Grand potential of free fermions on the simple cubic lattice at T = 1/4

The infinite simple cubic lattice has a site at each integer (r₁,r₂,r₃). Bonds join sites that differ by (1,0,0), (0,1,0) or (0,0,1). Spinless fermions hop with the one-particle matrix h, whose elements are −1 on every bond, at zero chemical potential. With Boltzmann's constant 1, bound W = −T ln 2 − Ω, where Ω is the grand potential per site.

Bounds are rounded outwards (lower ones down, upper ones up), and the gaps between them come from the printed numbers.

Over h's eigenvalues ε, Ω = ⟨ε⟩/2 − T⟨ln 2cosh(ε/2T)⟩. So W is the mean of g(x) = (1/4) ln cosh(2√x) over the spectrum of x = h². As a sum of T ln(1 + x/ν²) over Matsubara frequencies ν, g has derivatives of alternating sign. The largest absolute row sum of h is 6, so x ≤ 36.

Summing the squares in a row of hᵏ gives the diagonal of h²ᵏ.
h²: 6×1² = 6; h⁴: 6² + 12×2² + 6×1² = 90; h⁶: 6×15² + 8×6² + 24×3² + 6×1² = 1860; h⁸: 90² + 12×48² + 6×28² + 24×12² + 12×6² + 24×4² + 6×1² = 44730.

For k = 0, 1, …, the moments mₖ = ⟨xᵏ⟩ begin 1, 6, 90, 1860, 44730, 1172556, 32496156, 936369720. The means of (36 − x)xᵏ begin 30, 126, 1380, 22230, 437724, 9715860.

A Gauss, Radau or Lobatto rule replaces the spectrum by a few weighted nodes with the same moments up to order K, fixing none, one or both ends of x's range as nodes. The others are the roots of a polynomial that is orthogonal under the weight which vanishes at those ends. The rule integrates a Hermite interpolant of g, whose remainder has one sign, so rules with a node at 0 give lower bounds and the others upper bounds.
K = 1: Lobatto gives (5/6) g(0) + (1/6) g(36), so W ≥ 0.471.
   Gauss gives g(6), so W ≤ 1.052.
K = 2: Radau gives (3/5) g(0) + (2/5) g(15), so W ≥ 0.705.
   Radau gives (50/53) g(21/5) + (3/53) g(36) ≈ 0.8033 + 0.1600, so W ≤ 0.964.
K = 3: Lobatto gives (709/1380) g(0) + 0.4593 g(230/21) + (85/3156) g(36) ≈ 0 + 0.680 + 0.076, so W ≥ 0.756.
   Gauss, from the roots of 9x² − 220x + 510, gives 0.8231 g((110 − √7510)/9) + 0.1769 g((110 + √7510)/9) ≈ 0.5204 + 0.3828, so W ≤ 0.904.
K = 4: Radau, from the roots of x² − 33x + 185, gives (77/185) g(0) + 0.4863 g((33 − √349)/2) + 0.09745 g((33 + √349)/2) ≈ 0 + 0.566 + 0.231, so W ≥ 0.797.
   Radau, from the roots of 709x² − 13695x + 24905, gives 0.7577 g(2.032) + 0.22781 g(17.284) + 0.01452 g(36) ≈ 0.4094 + 0.4341 + 0.0410, so W ≤ 0.885.
K = 5: Lobatto, from the roots of 24905x² − 679884x + 3052395, gives 0.3665 g(0) + 0.49043 g(5.6653) + 0.13423 g(21.634) + 0.008825 g(36) ≈ 0 + 0.4987 + 0.2889 + 0.0249, so W ≥ 0.812.
   Gauss, from the roots of 6545x³ − 276834x² + 2698245x − 3448110, gives 0.67197 g(1.5008) + 0.269377 g(12.3328) + 0.05865 g(28.46) ≈ 0.29641 + 0.42632 + 0.14628, so W ≤ 0.870.
K = 6: Radau, from the roots of 574685x³ − 29422155x² + 405704754x − 1248979935, gives 0.3153 g(0) + 0.4799 g(4.315) + 0.1668 g(16.67) + 0.03804 g(30.21) ≈ 0 + 0.4153 + 0.3116 + 0.0979, so W ≥ 0.824.
   Radau, from the roots of 6712561x³ − 241258785x² + 1943256690x − 2037781689, gives 0.6169 g(1.230) + 0.2914 g(9.979) + 0.08598 g(24.73) + 0.005755 g(36) ≈ 0.237 + 0.410 + 0.199 + 0.016, so W ≤ 0.862.

Gaps are relative to the last row's midpoint, W ≈ 0.844, and some odd K are skipped.
K | W ≥ | W ≤ | gap/W
6 | 0.824 | 0.862 | 4.5%
7 | 0.830 | 0.856 | 3.1%
8 | 0.835 | 0.853 | 2.1%
10 | 0.8395 | 0.8481 | 1.0%
12 | 0.8416 | 0.8460 | 0.52%
14 | 0.8426 | 0.8450 | 0.28%
These rules and 14 exact moments took 0.1 s. The high-temperature series begins 3 − 30 + 1984/3 − 19312 ≈ −18678, with growing terms. At K = 8, knowing only x ≤ 72 gives W ≤ 0.855, and having no ceiling W ≤ 0.856, which multiply the gap by 1.1 and 1.2.

The derivatives of ½√x tanh(√x/2T) and of √x alternate too. At K = 14, the first gives the energy −0.9925 ≤ ⟨H − μN⟩ ≤ −0.9829 per site, hence for the entropy s = (⟨H − μN⟩ − Ω)/T, 0.093 ≤ s ≤ 0.142. The second gives −1.011 ≤ Ω ≤ −0.986 at T = 0.